Which solvable potential comes closest to the exponential well in two dimensions?

In the continuum in two dimensions, H = −∇² + V(r) (ħ = 1, mass ½), with V(r) = −150e^(−r). With n radial nodes, bound the levels (n = 0, |m| = 1), (n = 1, m = 0), (n = 0, |m| = 2) and (n = 1, |m| = 1) by pointwise comparison with solvable potentials. Errors, in brackets, are relative to the binding energy.

Bounds are rounded outwards (lower ones down, upper ones up). Errors and the gap come from the printed numbers.

Let U be V plus the centrifugal term. If U − W ≥ c everywhere, min–max puts each level above c plus W's level, and U − W ≤ c puts it below. Each c is proved in interval arithmetic, for rounded parameters. Only some of the forms tried are listed. On each side the last is the best, leaving aside any that barely improves on a simpler one. Errors are measured from the middle of the node count's interval.

For n = 0, |m| = 1, U = −150e^(−r) + 0.75/r², and a validated node count gives −79.970 < E < −79.969.
- The Coulomb form, W = s(s − 1)/r² − b/r, has the level −b²/(2n + 2s)². With s = 1.5 and b = 12.8: W = 0.75/r² − 12.8/r and U − W ≥ −69.14, tightest at r ≈ 0.35. Adding −(12.8/3)² ≈ −18.20 gives E ≥ −87.4 (9.3%).
- The Pöschl–Teller form, W = α²s(s − 1)/sinh²(αr) − α²b(b + 1) sech²(αr), has the level −α²(b − s − 2n)² if b > s + 2n. With α = 1.8, s = 1.41 and b = 4.22: W = 1.873044/sinh²(1.8r) − 71.372016 sech²(1.8r) and U − W ≥ −55.042, tightest at r ≈ 0.19 and 0.53. Adding −(1.8·2.81)² ≈ −25.583 gives E ≥ −80.63 (0.83%).
- From below, the search found no gain from moving s away from 1.5 in the Coulomb form.
- The oscillator form, W = s(s − 1)/r² + b²r², has the level b(4n + 2s + 1). With s = 1.5 and b = 10.6: W = 0.75/r² + 112.36r² and U − W ≤ −118.35, tightest at r ≈ 0.43. Adding 10.6·4 ≈ 42.40 gives E ≤ −75.9 (5.1%).
- Pöschl–Teller, with α = 1.1, s = 1.5 and b = 9.63: W = 0.9075/sinh²(1.1r) − 123.863949 sech²(1.1r) and U − W ≤ 2.54, tightest at r ≈ 0.43. Adding −(1.1·8.13)² ≈ −79.98 gives E ≤ −77.4 (3.2%).
- The trigonometric Rosen–Morse form, W = s(s − 1)α²/sin²(αr) − bα cot(αr), has the level −b²/(2n + 2s)² + α²(n + s)² inside a wall at π/α. With α = 2.3, s = 2.01 and b = 16: W = 10.739229/sin²(2.3r) − 36.8 cot(2.3r) and U − W ≤ −84.18, tightest at r ≈ 0.22 and 0.57. Adding 4.623² − (16/4.02)² ≈ 5.53 gives E ≤ −78.6 (1.7%).
- From above, the search found no gain from moving s away from 1.5 in the oscillator form.
The gap is 2.5%. This is how far the two best curves lie from U:
r | 0.14 | 0.25 | 0.4 | 0.6 | 0.82
probability inside r | 2% | 15% | 49% | 85% | 98%
Pöschl–Teller, below | 1.05 | 0.24 | 0.34 | 0.17 | 3.13
trigonometric Rosen–Morse, above | 4.88 | 0.17 | 0.62 | 0.09 | 4.65

For n = 1, m = 0, U = −150e^(−r) − 0.25/r², and a validated node count gives −65.27 < E < −65.26.
- Coulomb, with s = 0.5 and b = 12.9: W = −0.25/r² − 12.9/r and U − W ≥ −68.85, tightest at r ≈ 0.35. Adding −(12.9/3)² ≈ −18.49 gives E ≥ −87.4 (34%).
- Pöschl–Teller, with α = 2.1, s = 0.5 and b = 4.13: W = −1.1025/sinh²(2.1r) − 93.434229 sech²(2.1r) and U − W ≥ −57.09, tightest at r ≈ 0 and 0.65. Adding −(2.1·1.63)² ≈ −11.72 gives E ≥ −68.9 (5.6%).
- Trigonometric Rosen–Morse, with α = 2.3, s = 1.28 and b = 12.1: W = 1.895936/sin²(2.3r) − 27.83 cot(2.3r) and U − W ≤ −77.48, tightest at r ≈ 0.11 and 0.78. Adding 5.244² − (12.1/4.56)² ≈ 20.46 gives E ≤ −57.0 (13%).
- Oscillator, with s = 0.5 and b = 8.21: W = −0.25/r² + 67.4041r² and U − W ≤ −106.58, tightest at r ≈ 0.61. Adding 8.21·6 ≈ 49.26 gives E ≤ −57.3 (12%).
- Pöschl–Teller, with α = 1, s = 0.5 and b = 10.3: W = −0.25/sinh²(r) − 116.39 sech²(r) and U − W ≤ 0.62, tightest at r ≈ 0.55. Adding −(1·7.8)² ≈ −60.84 gives E ≤ −60.2 (7.8%).

For n = 0, |m| = 2, U = −150e^(−r) + 3.75/r², and a validated node count gives −60.940 < E < −60.939.
- Coulomb, with s = 2.5 and b = 24: W = 3.75/r² − 24/r and U − W ≥ −43.03, tightest at r ≈ 0.52. Adding −(24/5)² ≈ −23.04 gives E ≥ −66.1 (8.5%).
- Pöschl–Teller, with α = 1.3, s = 2.3 and b = 6.31: W = 5.0531/sinh²(1.3r) − 77.953109 sech²(1.3r) and U − W ≥ −34.099, tightest at r ≈ 0.36 and 0.74. Adding −(1.3·4.01)² ≈ −27.175 gives E ≥ −61.28 (0.56%).
- Kratzer, with s = 5.02 and b = 88.6: W = 20.1804/r² − 88.6/r and U − W ≤ 20.51, tightest at r ≈ 0.50 and 2.6. Adding −(88.6/10.04)² ≈ −77.88 gives E ≤ −57.3 (6.0%).
- Pöschl–Teller, with α = 0.99, s = 2.5 and b = 10.3: W = 3.675375/sinh²(0.99r) − 114.073839 sech²(0.99r) and U − W ≤ 0.6, tightest at r ≈ 0.56. Adding −(0.99·7.8)² ≈ −59.63 gives E ≤ −59.0 (3.2%).
- Trigonometric Rosen–Morse, with α = 1.5, s = 3.24 and b = 29.8: W = 16.3296/sin²(1.5r) − 44.7 cot(1.5r) and U − W ≤ −62.881, tightest at r ≈ 0.35 and 0.74. Adding 4.86² − (29.8/6.48)² ≈ 2.471 gives E ≤ −60.41 (0.87%).

For n = 1, |m| = 1, U = −150e^(−r) + 0.75/r², and a validated node count gives −50.74 < E < −50.73.
- Coulomb, with s = 1.5 and b = 23.9: W = 0.75/r² − 23.9/r and U − W ≥ −43.22, tightest at r ≈ 0.52. Adding −(23.9/5)² ≈ −22.85 gives E ≥ −66.1 (30%).
- Pöschl–Teller, with α = 1.3, s = 1.34 and b = 6.78: W = 0.769964/sinh²(1.3r) − 89.144796 sech²(1.3r) and U − W ≥ −31.87, tightest at r ≈ 0.21 and 0.93. Adding −(1.3·3.44)² ≈ −20.00 gives E ≥ −51.9 (2.3%).
- Oscillator, with s = 1.5 and b = 6.75: W = 0.75/r² + 45.5625r² and U − W ≤ −96.46, tightest at r ≈ 0.77. Adding 6.75·8 ≈ 54.00 gives E ≤ −42.4 (16%).
- Pöschl–Teller, with α = 0.9, s = 1.5 and b = 11.1: W = 0.6075/sinh²(0.9r) − 108.7911 sech²(0.9r) and U − W ≤ 0.62, tightest at r ≈ 0.69. Adding −(0.9·7.6)² ≈ −46.79 gives E ≤ −46.1 (9.1%).
- Trigonometric Rosen–Morse, with α = 1.6, s = 2.23 and b = 23.3: W = 7.021824/sin²(1.6r) − 37.28 cot(1.6r) and U − W ≤ −62.28, tightest at r ≈ 0.21 and 0.92. Adding 5.168² − (23.3/6.46)² ≈ 13.70 gives E ≤ −48.5 (4.4%).

By these comparisons, the step from (n = 0, |m| = 1) up to (n = 1, m = 0) is between 9 and 21, which proves their order.